Four neutrons in the 0f7/2 shell with a quadrupole force: bounds on the lowest I = 4 level

Four neutrons occupy one j = 7/2 orbit, a finite basis of 8 states. In MeV,
H = −n₀ − 0.47 n₂ + 0.33 n₄ + 0.33 n₆,
where n_J counts the pairs of angular momentum J = 0, 2, …, 6. The pair energies are those of a pure quadrupole–quadrupole attraction, rounded. Bound E, the lowest of the two levels with total spin I = 4.

Bounds are rounded outwards (lower ones down, upper ones up). Gaps and percentages come from the printed numbers.

⟨H⟩ depends only on the mean n_J ≥ 0, so minimizing it under any conditions that every state obeys bounds E from below. There are 4·3/2 = 6 pairs, so E ≥ 6·(−1) = −6. Written as a sum over pairs, I² fixes X = 6 n₂ + 20 n₄ + 42 n₆ at I(I + 1) + 4·2·j(j + 1) = 20 + 126 = 146. These sum rules give −1.38, at n₀ = 53/21 and n₆ = 73/21.

The square of the rank-k multipole operator (k = 2, …, 7) can't be negative. Recoupled into pairs, it is G_k = 4 + 2 Σ R_k(J) n_J ≥ 0, with R_k(J) = −8{7/2 7/2 J; 7/2 7/2 k} (a 6j symbol). With v particles unpaired (the seniority), the quasi-spin Casimir gives n₀ = (4 − v)(6 − v)/16. The levels divide into 1 with v = 2 and 1 with v = 4, so n₀ ≤ 1/2.

Of these 7 inequalities the minimum violates four. Each step imposes the violated one that raises the bound most. Bounds come from the unrounded minima.
1. G₃ = 4 − (462 n₀ + 22 n₂ − 202 n₄ + 238 n₆)/231 is −4.63 there. Imposing G₃ ≥ 0 gives E ≥ −0.49, at n₀ ≈ 0.277, n₂ ≈ 2.62 and n₆ ≈ 3.10. In its place, n₀ ≤ 1/2 would give −0.58, G₇ (which was −1.1) would give −0.92 and G₅ (which was −1.9) would give −1.15.
Now all 7 hold. The linear program's multipliers give a certificate, in which no term after the first is negative in this sector. Using Σ n_J = 6,
H = −437/900 + (209/900) n₄ + (77/400) G₃ + (49/1800) (X − 146) ≥ −437/900.
Leaving out one group at a time, the linear program falls to −0.58 without the odd-rank G_k, and can spare seniority or the even-rank G_k.

Trial states in this sector bound E from above. The one of seniority 2, with n_J ≈ 0.50, 0.83, 2.50, 2.17, gives E ≤ 0.65. The best I = 4 vector in 5 determinants (2 ms), with n_J ≈ 0, 2.33, 1.00, 2.67, gives E ≤ 0.114. (A state of greatest G₂ does as well, to two decimals.) The best vector's excess of 0.604 MeV over −0.49 comes from the certificate's terms (multiplier times value in the unrounded state), led by (77/400)·1.90 for G₃ (61%) and (209/900)·1.00 for n₄ (38%). The other 1% is rounding.

For O of the form a†a†a† (T1) or a†a†a (T2), the three-body terms of O†O + OO† ≥ 0 cancel, which leaves 16 matrix conditions on the n_J, of size ≤ 4. Step 1 violates six, above all T2 at rank 1/2. That one implies −16 n₀ + 3 n₂ + 38 n₄ − 15 n₆ ≥ 0, where step 1 has −43, and this cut alone gives −0.02. With all 16, a minimum (uncertified) has n_J ≈ 0.50, 1.62, 1.21, 2.67.
conditions | E ≥ | gap | time
sum rules | −1.38 | 206% | <1 ms
linear program | −0.49 | 83% | <1 ms
+ T1 | −0.03 | 20% | 8 ms
+ T2 | 0.015 | 14% | 20 ms
Gaps to the upper bound are shares of the 0.724 MeV of binding below 0.838, the mean energy of all states. So 0.015 ≤ E ≤ 0.114 MeV, with the lower bound from the T2 row, whose own certificate isn't printed.

Nearby spins have these numbers of levels, two lower bounds and upper bound.
I | levels | linear program | + T1, T2 | E ≤
0 | 1 | −0.69 | −0.69 | −0.68
2 | 2 | −0.87 | −0.16 | −0.15
4 | 2 | −0.49 | 0.01 | 0.12
5 | 1 | −0.16 | 0.36 | 1.07
6 | 1 | 0.29 | 0.64 | 0.65
8 | 1 | 1.06 | 1.59 | 1.60
The ground state lies at or below −0.68. Run on all 6 possible spins, the linear program leaves I = 0 or 2 for it, the least bound among the rest being −0.49 at I = 4. Adding T1 and T2 proves that I = 0, the least bound among the rest being −0.16 at I = 2.